²⁰Ne in the d5/2–s1/2 shell model with pairing and quadrupole forces, spin 2

²⁰Ne is modelled as two protons and two neutrons outside an inert ¹⁶O core, in the finite basis of the orbits 0d5/2 and 1s1/2 at ε = 0 and 0.9 MeV. They interact only through isovector pairing of time-reversed states, with G = 0.8 MeV (so that a J = 0 pair in one orbit gains (j + ½)G), and the force −0.2 MeV·(r₁r₂/b²)² P₂(cos θ₁₂) between distinct nucleons, for oscillator orbitals of length b. Bound E, the lowest of the 24 levels with spin I = 2.

Bounds are rounded outwards (lower ones down, upper ones up). Gaps come from the printed numbers.

Diagonal elements of the interaction V, in MeV:
d5/2–d5/2, J = 0…5: −2.96, −0.37, −0.06, 0.23, 0.28, −0.20
d5/2–s1/2, J = 2, 3: 0.08, −0.40 (T = 0) and −0.08, 0.40 (T = 1)
s1/2–s1/2, J = 0, 1: −0.80, 0
Between J = 0 pairs in d5/2, s1/2, V ≈ [−2.96, −2.08; −2.08, −0.80].

Average over all determinants of protons (d5/2)², neutrons (d5/2)². Pair counts times means of the unrounded V, isospin 0 then 1, are (7/3)·(−0.080) + (11/3)·(−0.048) for d5/2–d5/2. With Σε = 0, this centroid, taken without regard to spin, is −0.36.

H is the sum over 6 pairs of V + (ε₁ + ε₂)/3, whose lowest eigenvalues, with their (J, T), are at least −4.075 (0, 1), −0.561 (1, 0), −0.545 (3, 0) and −0.343 (2, 1). So E ≥ 6·(−4.075) ≥ −24.45. By Yang's bound one pair state holds at most 4·14/(2·16) = 7/4 pairs, so filling the multiplets gives E ≥ (21/4)·(−4.075) + (3/4)·(−0.561) ≥ −21.82.

Minimizing ⟨H⟩ over two-body density matrices that obey necessary conditions gives a lower bound. Coupled to good angular momentum, the matrix has 16 entries, with ⟨I²⟩ = 6 (which fixes the spin only on average). D, Q and G require ⟨O†O⟩ ≥ 0 for O = aa, a†a† and a†a, and T1 and T2 require ⟨O†O + OO†⟩ ≥ 0 for a†a†a† and a†a†a, in blocks labelled by the rank and isospin of O. Where a row's optimum clearly violates a block not yet imposed, one is named.
conditions | blocks, largest size | E ≥ | gap | violated eigenvalue | time
D | 8, 2 | −16.16 | 171% | G(1, 0): −0.47 | 10 ms
DQ | 16, 2 | −16.16 | 171% | G(1, 0): −0.47 | 20 ms
DG | 20, 3 | −10.16 | 68% | T2(3/2, 1/2): −0.068 | 30 ms
DQG | 28, 3 | −10.16 | 68% | T2(3/2, 1/2): −0.068 | 30 ms
+T1 | 40, 6 | −10.16 | 68% | T2(3/2, 1/2): −0.068 | 60 ms
+T2 | 55, 18 | −8.78 | 44% | – | 0.1 s
From above, diagonalization (88 states, 20 ms) gives −6.19. So −8.78 ≤ E ≤ −6.19 MeV, with the lower bound from the +T2 row, whose own certificate isn't printed. Gaps to that upper bound are shares of 5.83 MeV, the trial state's gain below the centroid.

In the trial state, the DQG certificate's squares make up its gap of 3.97 MeV (G 90%, D 10%). Of its 12 G blocks, these matter most. Listed, from unrounded values, are the lowest eigenvalue at the DQ optimum, the MeV lost if the block is dropped, its squares' value in the trial state, and the main transitions in its leading square.
block | eigenvalue | loss | value | transitions
(2, 0) | −0.30 | 0.40 | 0.45 | 56% s1/2→d5/2, 44% d5/2→s1/2
(5, 0) | −0.17 | 0.40 | 1.02 | 100% d5/2→d5/2
(0, 1) | 0.06 | 0.38 | 0.002 | 72% d5/2→d5/2, 28% s1/2→s1/2
(3, 0) | −0.30 | 0.38 | 1.73 | 55% s1/2→d5/2, 38% d5/2→s1/2, 7% d5/2→d5/2
(1, 0) | −0.47 | 0.19 | 0.35 | 74% s1/2→s1/2, 26% d5/2→d5/2

The orbits' occupations (uncertified), and the number of pairs in the fullest J = 0 isotriplet:
optimum | d5/2 | s1/2 | pairs
DQ | 3.05 | 0.95 | 3.97
DQG | 3.23 | 0.77 | 2.20
+T1 | 3.23 | 0.77 | 2.20
+T2 | 3.41 | 0.59 | 1.99
diagonalization | 3.29 | 0.71 | 1.22

The lowest level of each of these spins, with the same H, has these two lower bounds and upper bound:
I | DQG | +T2 | E ≤
0 | −10.36 | −9.41 | −9.30
2 | −10.16 | −8.78 | −6.19
4 | −8.94 | −7.03 | −4.94
6 | −5.92 | −4.12 | −0.73
8 | −1.09 | 0.40 | 0.44
Above the I = 0 level, I = 2 lies at 0.52 to 3.22, I = 4 lies at 2.27 to 4.47 and I = 6 lies at 5.18 to 8.68 MeV, and I = 8 lies above it too. A mixture of the I = 0 and 8 trial states has the same ⟨I²⟩ as I = 2 and an energy of at most −8.48, so no further positivity condition could lift that spin's bound above that energy.